Two equal rooms joined by two doors

The hard box 0 < x < 16, 0 < y < 5 has a thin hard wall at x = 8, open for 0 < y < 2 and 3 < y < 4. Bound the lowest levels of the continuum −∇².

Bounds, including those on the lowest level's shift, are rounded outwards (lower ones down, upper ones up). Gaps and the shift come from the printed numbers.

Without the wall, the first levels are 281π²/6400 = 0.4333 and 89π²/1600 = 0.5490. With the doors shut, the first is 89π²/1600 = 0.5490. At energy E, the mode sin qy with q = mπ/5 has κ = √(q² − E), and with unit value at the wall and zero at both ends, its slope drops there by D = 2κ coth 8κ.

Weinstein's method lowers the levels by relaxing ψ = 0 on the wall to the single condition ∫gψ dy = 0. Take g = 12 on (2, 2.25), 6 on (2.25, 2.75), 10 on (2.75, 3), 7 on (4, 4.25) and 1 on (4.25, 5), so that G = ∫g sin qy dy = [12 cos(2q) − 6 cos(9q/4) + 4 cos(11q/4) − 10 cos(3q) + 7 cos(4q) − 6 cos(17q/4) − cos(5q)]/q. At E = 0.533:

m | κ | D | G | G²/D ≤
1 | 0.371774i | −4.400 | 9.417 | −20.15
2 | 1.023 | 2.046 | −1.655 | 1.34
3 | 1.738 | 3.476 | −4.858 | 6.79
4 | 2.405 | 4.810 | −2.311 | 1.12
5 | 3.0556 | 6.111 | 5.948 | 5.79
6 | 3.6985 | 7.397 | 0.222 | 0.01
7 | 4.337 | 8.674 | −2.649 | 0.81
8 | 4.973 | 9.946 | 0.752 | 0.06
9 | 5.608 | 11.22 | −1.851 | 0.31
10 | 6.241 | 12.48 | 1.273 | 0.13

The later terms add at most 2.56, for a total of at most −1.23. A negative total means that the constraint removes the one level below E, so λ₁ ≥ 0.533. From above, let ψ solve −∇²ψ = Eψ in each room. Across the doors it is piecewise linear, with 0 at the ends and 5 at 1, 6 at 1.5 and 4 at 3.5. Its transform is F = [3 sin(q) + 14 sin(3q/2) − 12 sin(2q) − 8 sin(3q) + 16 sin(7q/2) − 8 sin(4q)]/q². At E = 0.538:

m | κ | D | F | F²D ≤
1 | 0.37844i | −6.606 | 5.852 | −226.2
2 | 1.0204 | 2.041 | 3.931 | 31.6
3 | 1.7364 | 3.473 | 4.579 | 72.9
4 | 2.404 | 4.808 | 1.812 | 15.8
5 | 3.055 | 6.110 | −3.040 | 56.5
6 | 3.698 | 7.396 | −0.640 | 3.1
7 | 4.3366 | 8.673 | 0.117 | 0.2
8 | 4.9727 | 9.945 | −0.396 | 1.6
9 | 5.607 | 11.21 | 1.446 | 23.5
11 | 6.872 | 13.74 | −0.968 | 12.9

The modes that the table skips have F = 0. The later terms add at most 7.0, for a total of at most −1.1. This has the sign of ∫|∇ψ|² − Eψ², so λ₁ ≤ 0.538. With several functions of each kind the sums become matrices, whose negative eigenvalues count the levels. The first row below starts afresh, with a constant g on each piece of wall and a single hat function in each door, and later rows subdivide these, most finely near the wall's tips. Levels that the first row already fixes to within 0.05% are left out.

functions g, ψ | λ₁ | λ₃ | λ₅ | λ₁'s gap/shift | time
2, 2 | 0.5322 to 0.5398 | 0.943 to 0.973 | 1.598 to 1.667 | 55% | 0.1 s
7, 6 | 0.5340 to 0.5365 | 0.9499 to 0.9592 | 1.616 to 1.635 | 18% | 0.1 s
14, 13 | 0.53480 to 0.53543 | 0.9529 to 0.9554 | 1.622 to 1.627 | 4.5% | 0.2 s
31, 30 | 0.535074 to 0.535125 | 0.9539 to 0.9542 | 1.624 to 1.625 | 0.37% | 0.2 s

The shift of λ₁ from the shut room is 0.01387 to 0.01393, and the table divides by the first. This shift is also the splitting from the lowest odd state, since that ignores the doors.